A one-dimensional complex ABCD with contact forces

The real line holds one particle A of mass 1 and charge −1, one particle B of mass 1 and charge 1, one particle C of mass 5 and charge −1 and one particle D of mass 5 and charge 1. H = Σpᵢ²/2mᵢ + Σgᵢⱼδ(xᵢ − xⱼ) over six pairs (ħ = 1), with the charges' products g(AB) = −1, g(AC) = 1, g(AD) = −1, g(BC) = −1, g(BD) = 1 and g(CD) = −1. Is ABCD stable, and where is the bottom E of its spectrum?

Decimal bounds, including those on the margin of stability, are rounded outwards (lower ones down, upper ones up). Percentages come from the printed bounds.

A pair of reduced mass μ has the cusp exp(−κ|x|), with κ = −μg: κ(AB) = 1 × 1/2 = 1/2, κ(AC) = −1 × 5/6 = −5/6, κ(AD) = 1 × 5/6 = 5/6, κ(BC) = 1 × 5/6 = 5/6, κ(BD) = −1 × 5/6 = −5/6 and κ(CD) = 1 × 5/2 = 5/2. So AB is bound at −½ × 1/2 × 1 = −1/4, AD is bound at −½ × 5/6 × 1 = −5/12, BC is bound at −½ × 5/6 × 1 = −5/12 and CD is bound at −½ × 5/2 × 1 = −5/4.

Hall–Post: the internal kinetic energy is the sum of the pairs' relative ones with weights (mᵢ + mⱼ)/12, and each weight divides that pair's energy. Dropping the AC and BD repulsion leaves E ≥ −(1/4)/(1/6) − (5/12)/(1/2) − (5/12)/(1/2) − (5/4)/(5/6) = −14/3 ≥ −4.6667.

Barta: E is at least the least Hψ/ψ of any positive ψ. The product ψ of the six cusps cancels every δ, and decays in each gap at the rate a = Σκ of the pairs spanning it. With vᵢ = −∂ᵢ ln ψ/mᵢ, the twelve orderings up to reflection have
ordering | a | v | Hψ/ψ = −Σ½mv²
ABCD | 1/2, 0, 5/2 | −1/2, 1/2, −1/2, 1/2 | −3/2
ABDC | 1/2, 0, 5/2 | −1/2, 1/2, −1/2, 1/2 | −3/2
ACBD | 1/2, 14/3, 5/2 | −1/2, −5/6, 13/6, 1/2 | −29/6
ACDB | 1/2, 14/3, 1/2 | −1/2, −5/6, 5/6, 1/2 | −67/18
ADBC | 1/2, 4/3, 5/2 | −1/2, −1/6, −7/6, 1/2 | −3/2
ADCB | 1/2, 4/3, 1/2 | −1/2, −1/6, 1/6, 1/2 | −7/18
BACD | 1/2, 0, 5/2 | −1/2, 1/2, −1/2, 1/2 | −3/2
BADC | 1/2, 0, 5/2 | −1/2, 1/2, −1/2, 1/2 | −3/2
BCAD | 1/2, 4/3, 5/2 | −1/2, −1/6, −7/6, 1/2 | −3/2
BDAC | 1/2, 14/3, 5/2 | −1/2, −5/6, 13/6, 1/2 | −29/6
CABD | 5/2, 14/3, 5/2 | −1/2, −13/6, 13/6, 1/2 | −107/18
CBAD | 5/2, 4/3, 5/2 | −1/2, 7/6, −7/6, 1/2 | −47/18
The least value, in CABD, proves E ≥ −107/18 ≥ −5.9445. The rate between AB and CD is 0, so ψ is not normalizable and is no trial state.

The v need not be a gradient. Squaring ∂ᵢ + mᵢvᵢ proves E ≥ −max Σ½mv² whenever the separation speeds of two neighbours, before and after their exchange, add up to at least −2g: 2 for AB, −2 for AC, 2 for AD, 2 for BC, −2 for BD and 2 for CD. The optimum rounds to this, with v reversed and negated in mirror images.
ordering | v | Σ½mv²
ABCD | −0.92, −0.31, −0.37, 0.62 | 1.7745
ABDC | −0.78, 0.61, −0.49, 0.52 | 1.7665
ACBD | 0, −0.36, 1.7, 0.03 | 1.77125
ACDB | −0.26, −0.59, 0.58, 0.25 | 1.7763
ADBC | −1.16, −0.07, −0.97, 0.49 | 1.75575
ADCB | −0.96, −0.42, 0.41, 0.95 | 1.7733
BACD | −0.78, 0.61, −0.49, 0.52 | 1.7665
BADC | −0.92, −0.31, −0.37, 0.62 | 1.7745
BCAD | −1.16, −0.07, −0.97, 0.49 | 1.75575
BDAC | 0, −0.36, 1.7, 0.03 | 1.77125
CABD | 0, −1.33, 1.33, 0 | 1.7689
CBAD | −0.58, 0.33, −0.33, 0.58 | 1.7909
In BACD, for instance, BA has 1.39 + 0.61 = 2 with ABCD, AC has −1.1 − 0.9 = −2 with BCAD and CD has 1.01 + 0.99 = 2 with BADC. Hence E ≥ −1.7909.

For an upper bound, let the rate in a gap depend freely on the two groups that it separates: a = 0.7 for A–BCD, 0.7 for B–ACD, 2.7 for C–ABD, 2.7 for D–ABC, 0.41 for AB–CD, 4.1 for AC–BD and 2.1 for AD–BC.
ordering | probability, rounded to sum to 1 | v | Σ½mv² | contacts Σga
ABCD | 0.1722 | −0.7, 0.29, −0.458, 0.54 | 1.540 | −0.7 − 0.41 − 2.7 = −3.81
ABDC | 0.1722 | −0.7, 0.29, −0.458, 0.54 | 1.540 | −0.7 + 0.41 − 2.7 = −2.99
ACBD | 0.0172 | −0.7, −0.68, 1.4, 0.54 | 3.110 | 0.7 − 4.1 + 2.7 = −0.7
ACDB | 0.0665 | −0.7, −0.68, 0.68, 0.7 | 2.802 | 0.7 − 4.1 + 0.7 = −2.7
ADBC | 0.0337 | −0.7, −0.28, −0.6, 0.54 | 1.350 | −0.7 + 2.1 − 2.7 = −1.3
ADCB | 0.1297 | −0.7, −0.28, 0.28, 0.7 | 0.8820 | −0.7 − 2.1 − 0.7 = −3.5
BACD | 0.1722 | −0.7, 0.29, −0.458, 0.54 | 1.540 | −0.7 + 0.41 − 2.7 = −2.99
BADC | 0.1722 | −0.7, 0.29, −0.458, 0.54 | 1.540 | −0.7 − 0.41 − 2.7 = −3.81
BCAD | 0.0337 | −0.7, −0.28, −0.6, 0.54 | 1.350 | −0.7 + 2.1 − 2.7 = −1.3
BDAC | 0.0172 | −0.7, −0.68, 1.4, 0.54 | 3.110 | 0.7 − 4.1 + 2.7 = −0.7
CABD | 0.0045 | −0.54, −1.4, 1.4, 0.54 | 3.418 | 2.7 − 4.1 + 2.7 = 1.3
CBAD | 0.0087 | −0.54, 0.6, −0.6, 0.54 | 1.818 | −2.7 − 2.1 − 2.7 = −7.5
The unrounded entries give E ≤ −1.5560, and sums of 3, 8 and 24 such functions give −1.5681, −1.5870 and −1.5960 (0.63 s).

Against E ≤ −1.5960, relative gaps are 192% for Hall–Post, 272% for Barta and 11% for the unrounded v, whose bound is −1.7704 (50 ms). Dropping the AC repulsion lowers that to −2.193. Dropping the BD repulsion lowers that to −2.193. Uncertified, the optimum's multipliers (and the trial state) give probability 0.147 (0.165) to BADC, 0.147 (0.164) to ABCD and 0.174 (0.152) to BACD, the trial state's three likeliest orderings, while ⟨δ⟩ is 0.58 (0.50) for AB, 0.08 (0.27) for AC, 0.50 (0.44) for AD, 0.50 (0.43) for BC, 0.08 (0.27) for BD and 2.12 (2.35) for CD.

The same bound on the fragments gives thresholds of −3/2 for AB + CD, at least −1.3559 for A + BCD, at least −1.3559 for B + ACD, −5/6 for AD + BC, at least −0.6575 for C + ABD, at least −0.6575 for D + ABC and 0 for AC + BD. So ABCD is stable, by at least 0.0960 and at most 0.2704, against AB + CD.